Ground-state phase diagram of the 4-state Potts model on the hcp lattice

The infinite hcp lattice consists of the integer points (x, y, z) with x − y ≡ 0 mod 3 for even z and x − y ≡ 1 mod 3 for odd z, with metric R² = x² + xy + y² + 2z². Each site has one of 4 colours s, and H = Σ J δ(sᵢ, sⱼ), counting each pair once, with couplings labelled by symmetry class.

class | R² | example | pairs per site
1 | 3 | (0,0,0) to (1,1,0), Δz = 0 | 3
1′ | 3 | (0,0,0) to (1,0,1), Δz = ±1 | 3

Bound the ground-state energy per site, E₀, for all real J₁ and J₁′.

With spatial averages P = ⟨δ(sᵢ, sⱼ)⟩, the energy per site is E = 3J₁P₁ + 3J₁′P₁′. An inequality that holds in every state of a small cluster can be averaged over all the cluster's symmetry images. That makes it a linear constraint on these moments in any configuration, periodic or not. Below, a, b, c, … are the values on a cluster's sites, in order, and brackets give the classes of their pairs.

On the equilateral triangle a (0,0,0), b (1,1,0), c (1,0,1) [ab in class 1; ac, bc in 1′], weights 1, 1, −1 give ⟨Σ N²⟩ = 3 + 2P₁ − 4P₁′ ≥ 1, or L₁ = 1 + P₁ − 2P₁′ ≥ 0. Here N is the total weight of the sites of one colour, and 4 integers with a given sum have the least Σ N² when as equal as possible.
On the regular tetrahedron a (2,−1,0), b (0,0,0), c (1,1,0), d (1,0,1) [ab, ac, bc in 1; ad, bd, cd in 1′], weights 1, 1, 1, −1 give ⟨Σ N²⟩ = 4 + 6P₁ − 6P₁′ ≥ 1+1, or L₂ = 1 + 3P₁ − 3P₁′ ≥ 0.

These, with the obvious P₁ ≥ 0, 1 − P₁ ≥ 0 and P₁′ ≥ 0, enclose a polygon with 5 vertices. As E is linear, its least value at a vertex bounds E₀ from below.

vertex | k with Lₖ = 0 | P₁ | P₁′ | E
I | 1 | 1 | 1 | 3J₁ + 3J₁′
II | – | 1 | 0 | 3J₁
III | 1, 2 | 1/3 | 2/3 | J₁ + 2J₁′
IV | 2 | 0 | 1/3 | J₁′
V | – | 0 | 0 | 0

Periodic structures realize these:
I: colour 1 everywhere.
II: colour 1 where z ≡ 0 mod 2; otherwise colour 2 (2-site cell).
III: colour 1 where x + y + z ≡ 0 mod 2; otherwise colour 2 (4-site cell).
IV: colour 1 where x + y ≡ 0 mod 3; colour 2 for 1; otherwise colour 3 (6-site cell).
V: colour 1 at (0,0,0), (0,2,1); colour 2 at (3,0,0), (1,0,1); colour 3 at (0,3,0), (2,1,1); otherwise colour 4, with periods (0,0,2), (2,2,0), (−2,4,0) (8-site cell).

As all 5 are realized, the bound is always exact. A realized vertex is a ground state wherever no adjacent vertex (in brackets) is lower:
I: J₁′ ≤ 0 (II), 2J₁ + J₁′ ≤ 0 (III).
II: J₁′ ≥ 0 (I), J₁ ≤ 0 (V).
III: 2J₁ + J₁′ ≥ 0 (I), J₁ + J₁′ ≤ 0 (IV).
IV: J₁ + J₁′ ≥ 0 (III), J₁′ ≤ 0 (V).
V: J₁ ≥ 0 (II), J₁′ ≥ 0 (IV).

The last table starts from the box in which each moment has its own range, and admits the Lₖ by cluster size. It counts the region's vertices and those that a structure realizes. The searches whose results were kept took under 0.01 s, with candidate clusters and inequalities already listed.

inequalities | vertices | realized | relative area
none | 4 | 3 | 1.38
up to 3 sites | 4 | 3 | 1.04
up to 4 sites | 5 | 5 | 1.00